Bounds on the spin states of a linear bridge between formally t₂g³ and t₂g⁵ ions

The cluster has eight orbitals and 12 electrons, with model parameters in eV:
- ion A: orbitals xz, yz and xy at ε = −8.8, with xy raised by 0.3; U = 5, J = 0.8
- ligand L: orbitals x and y at ε = −8; U = 4, J = 0.8
- ion B: orbitals xz, yz and xy at ε = −14, with xz and yz raised by 0.3; U = 5, J = 0.8
Each atom has Σ εᵢnᵢ + U Σ nᵢ↑nᵢ↓, plus Kanamori's (U − 5J/2)nᵢnⱼ − 2J Sᵢ·Sⱼ + J(c†ᵢ↑c†ᵢ↓cⱼ↓cⱼ↑ + h.c.) for each pair of its orbitals. The hopping −t Σσ (c†ᵢσ cⱼσ + h.c.) has t = 0.4 for A(xz)–L(x), A(yz)–L(y), B(xz)–L(x) and B(yz)–L(y).

E(S) is this finite model's lowest energy with total spin S, measured from −69.4 eV, the rounded minimum without hopping. Which spin is lowest, and how much of the Hilbert space does a proof need?

Bounds are rounded outwards (lower ones down, upper ones up, after a tiny safety margin that can shift even round values). Unless stated otherwise, differences and percentages come from the printed numbers.

Write n(s) for an atom with n electrons and spin s. The atomic multiplets used below are
- A: 3(3/2) at −18.3; 3(1/2) at −15.9 and −14.3; 4(1) at −15.3; 5(1/2) at −9.7
- L: 2(1) at −14.4; 2(0) at −12.8 and −11.2; 3(1/2) at −16; 4(0) at −16
- B: 4(1) at −35.8; 4(0) at −34.2, −33.836 and −31.564; 5(1/2) at −35.1; 6(0) at −31.8

Sort the states of spin S into classes by the multiplet on each atom. If a state's parts have lengths xₖ, then ⟨H⟩ ≥ Σ fₖxₖ² − 2Σ τₖₗxₖxₗ, where fₖ is class k's atomic energy and τₖₗ, for l < k, is the norm of the hopping between two classes. So this comparison matrix's lowest eigenvalue bounds E(S) from below. H also conserves the parity of the electron count in each of {A(xz), L(x), B(xz)}, {A(yz), L(y), B(yz)}, A(xy) and B(xy), so each parity sector can have its own matrix, and E(S) is at least the least of their bounds. Numerically a lowest state lies in (even, odd, odd, even) for S = 1 and (odd, even, odd, even) for S = 2. There the matrix has 28 classes for S = 1 and seven classes for S = 2, of which the table lists the main ones.

class | A L B | f | τ to earlier rows, S = 1 | τ to earlier rows, S = 2 | x² at the bound, S = 1 | true weight
1 | 3(3/2) 4(0) 5(1/2) | 0 | – | – | 0.932 | 0.952
2 | 4(1) 4(0) 4(1) | 2.3 | – | – | 0.002 | 0.0002
3 | 3(1/2) 4(0) 5(1/2) | 2.4 | – | no such state | 0.002 | <10⁻⁵
4 | 4(1) 3(1/2) 5(1/2) | 3 | 0.566 to 1, 0.566 to 2, 0.490 to 3 | 0.566 to 1, 0.566 to 2 | 0.046 | 0.033
5 | 3(3/2) 3(1/2) 6(0) | 3.3 | 0.400 to 1 | 0.400 to 1 | 0.014 | 0.014
6 | 4(1) 4(0) 4(0) | 3.9 | 0.566 to 4 | no such state | 0.0009 | 0.0002
7 | 3(1/2) 4(0) 5(1/2) | 4 | 0.490 to 4 | no such state | 0.0007 | <10⁻⁵
8 | 4(1) 4(0) 4(0) | 4.264 | 0.382 to 4 | no such state | 0.0003 | 0.00004
9 | 4(1) 4(0) 4(0) | 6.536 | 0.417 to 4 | no such state | 0.0002 | 0.00002
10 | 4(1) 2(1) 6(0) | 7.9 | 0.566 to 4, 0.231 to 5 | 0.566 to 4, 0.400 to 5 | 0.0004 | 0.00005
11 | 4(1) 2(0) 6(0) | 9.5 | 0.566 to 4, 0.462 to 5 | no such state | 0.0003 | 0.0001
12 | 5(1/2) 2(1) 5(1/2) | 10.2 | 0.566 to 4 | 0.566 to 4 | 0.0002 | 0.0001
13 | 4(1) 2(0) 6(0) | 11.1 | 0.566 to 4, 0.327 to 5 | no such state | 0.0002 | 0.00005
14 | 5(1/2) 2(0) 5(1/2) | 11.8 | 0.490 to 4 | no such state | 0.00009 | <10⁻⁵
the rest | … | … | … | … | 0.0003 | 0.00007

With their entries unrounded, the whole matrices' lowest eigenvalues are at least −0.1748 and −0.1562. Next, keep all states below a cut in f. Alone they give an upper bound. Keeping their coupling to the rest, whose own block is replaced by floors from its comparison matrix, gives a lower bound. For S = 1 the cuts keep 3, 27, 144, 233 and 327 of 378 states. The last row is a verified diagonalization, and the others took 1.2 s in all.

method | E(1) | E(2)
classes by charge alone | ≥ −0.2120 | ≥ −0.1563
classes by multiplet | ≥ −0.1748 | ≥ −0.1562
classes by multiplet and parity | ≥ −0.1748 | ≥ −0.1562
cut at 1 eV | [−0.175, 0.001] | [−0.157, 0.001]
cut at 3 eV | [−0.175, 0.001] | [−0.157, 0.001]
cut at 6 eV | [−0.1555, −0.1494] | [−0.1514, −0.1491]
cut at 10 eV | [−0.1533, −0.1516] | [−0.1514, −0.1503]
cut at 16 eV | [−0.1533, −0.1532] | [−0.1514, −0.1513]
all states | [−0.15329, −0.15328] | [−0.15132, −0.15131]

For S = 1 the multiplet bound in the sector shown misses the last row's upper end by 0.02152 eV, or 14% of |E(1)|, which measures the gain from hopping. Making the true state's couplings between classes all negative accounts for <0.1% of the unrounded slack; that part is interference around loops of classes. The ground state is a triplet, as the same diagonalization puts the spins not shown at or above 1.831 eV, and the quintet is 1.96 to 1.98 meV higher. Given its upper bound, the rows down to the cut at 6 eV already exclude the other spin shown.

With every hopping scaled, the bound by multiplet and parity and a numerical eigenvector give these brackets.

factor | E(1) | E(2) | width/|E(1)|
0.25 | [−0.00977, −0.00968] | [−0.00971, −0.00968] | 0.93%
0.5 | [−0.0400, −0.0386] | [−0.03887, −0.03853] | 3.6%
1.5 | [−0.457, −0.340] | [−0.353, −0.331] | 34%
2 | [−0.955, −0.594] | [−0.626, −0.569] | 61%